Ground state of a quantum graph with one independent loop and seven Dirichlet ends

The wires are AB, AC, CD, CG, DE, DF, EG, FH, FI, AO, BO, BO, EO, GO, IO, IO of length 1. On each, the Hamiltonian is −d²/dx². At an end marked O, ψ = 0. At the vertices A to I, ψ is continuous and its outgoing slopes add up to zero. Bound the lowest level λ₁.

Bounds are rounded outwards (lower ones down, upper ones up), and the tabulated energies are rounded up. Gaps come from the printed bounds.

The total length is 16, and cutting FH would isolate a part from O, so rearrangement onto an interval with one free end gives λ₁ ≥ π²/1024 ≥ 0.00963.

The torsion function w solves −w″ = 1. Its vertex values, named after the vertices, obey Σ(own − neighbour's)/ℓ = Σℓ/2, summed over a vertex's wires, of lengths ℓ:

6A − 2B − 2C = 3
−2A + 6B = 3
−2A + 6C − 2D − 2G = 3
−2C + 6D − 2E − 2F = 3
−2D + 6E − 2G = 3
−2D + 6F − 2H − 2I = 3
−2C − 2E + 6G = 3
−2F + 2H = 1
−2F + 6I = 3

So (A, B, C, D, E, F, G, H, I) = (150, 89, 244, 280, 194, 285, 185, 324, 134)/78.

wire | ℓ | w, with x from the first end | maximum | ∫w | ∫w²
AB | 1 | 25/13 − 11x/39 − x²/2 | 25/13 at A | 21/13 | 2.662
AC | 1 | 25/13 + 133x/78 − x²/2 | 122/39 at C | 2.609 | 6.929
CD | 1 | 122/39 + 25x/26 − x²/2 | 3.590 at x = 25/26 | 3.442 | 11.869
CG | 1 | 122/39 − 10x/39 − x²/2 | 122/39 at C | 17/6 | 8.077
DE | 1 | 140/39 − 47x/78 − x²/2 | 140/39 at D | 3.122 | 9.848
DF | 1 | 140/39 + 22x/39 − x²/2 | 3.749 at x = 22/39 | 3.705 | 13.730
EG | 1 | 97/39 + 5x/13 − x²/2 | 2.561 at x = 5/13 | 98/39 | 6.317
FH | 1 | 95/26 + x − x²/2 | 54/13 at H | 3.987 | 15.920
FI | 1 | 95/26 − 56x/39 − x²/2 | 95/26 at F | 36/13 | 7.982
AO | 1 | 25/13 − 37x/26 − x²/2 | 25/13 at A | 1.045 | 1.401
BO | 1 | 89/78 − 25x/39 − x²/2 | 1.141 at B | 17/26 | 0.537
BO | 1 | 89/78 − 25x/39 − x²/2 | 1.141 at B | 17/26 | 0.537
EO | 1 | 97/39 − 155x/78 − x²/2 | 97/39 at E | 1.327 | 2.278
GO | 1 | 185/78 − 73x/39 − x²/2 | 2.372 at G | 33/26 | 2.081
IO | 1 | 67/39 − 95x/78 − x²/2 | 67/39 at I | 0.942 | 1.135
IO | 1 | 67/39 − 95x/78 − x²/2 | 67/39 at I | 0.942 | 1.135

For a positive function, the least value of −w″/w is a lower bound (Barta), so λ₁ ≥ 1/max w ≥ 0.2407. As a trial state, w gives λ₁ ≤ ∫w/∫w² ≈ 33.43/92.44, at most 0.3617.

A bound on λ₂ comes from the trace of the Green function. Between vertices it is the inverse R of the conductance matrix, and 117R has the lower triangle

A: 54
B: 18 45
C: 27 9 72
D: 15 5 40 80
E: 9 3 24 35 60
F: 9 3 24 48 21 99
G: 12 4 32 25 28 15 59
H: 9 3 24 48 21 99 15 216
I: 3 1 8 16 7 33 5 33 50

Setting ψ = 0 at all vertices lowers no level, and reduces Σ1/λₙ by T = Σℓ(Rᵤᵤ + Rᵤᵥ + Rᵥᵥ)/3 = (117 + 153 + 192 + 163 + 175 + 227 + 147 + 414 + 182 + 54 + 45 + 45 + 60 + 59 + 50 + 50)/351 = 79/13. It leaves the lowest levels π² and π². So 1/λ₁ ≤ T + 1/π², or λ₁ ≥ 0.1618, and 1/λ₂ ≤ T + 2/π² − 1/0.3617, or λ₂ ≥ 0.284. That fails to clear 0.3617.

Grounding one more vertex (ψ = 0 there) gives a lowest level of at most λ₂. The new torsion function peaks at 23/6 for A, 4.078 for B, 28/9 for C, 2 for D, 3.283 for E, 2.245 for F, 3.551 for G, 67/24 for H and 3.089 for I. With D grounded it has A = 5/4, B = 11/12, C = 4/3, E = 11/12, F = 3/2, G = 5/4, H = 2, I = 1 and peaks at H, so Barta gives λ₂ ≥ 0.500.

With more digits, the energy of w is 33.4295/92.4388 ≈ 0.361639, and its variance is 16/92.4388 − 0.361639² ≈ 0.042305. Temple's bound is 0.361639 − 0.042305/(0.5 − 0.361639), so λ₁ ≥ 0.0558, no better than Barta's 0.2407. Each further step solves −v″ = w and replaces w by v. The table gives its energy and variance, and Temple's bound both with λ₂ ≥ 0.5 and with λ₂ ≥ 0.801, which an exact count of levels proves.

step | upper | variance | lower, with 0.5 | with 0.801 | smaller gap/upper | time so far
1 | 0.3617 | 0.042305 | 0.0558 | 0.2653 | 27% | <1 ms
2 | 0.34417 | 0.00114 | 0.3368 | 0.3416 | 0.75% | 2 ms
3 | 0.34279 | 0.000125 | 0.34199 | 0.34251 | 0.082% | 4 ms
4 | 0.3425871 | 2.001×10⁻⁵ | 0.342459 | 0.342543 | 0.013% | 6 ms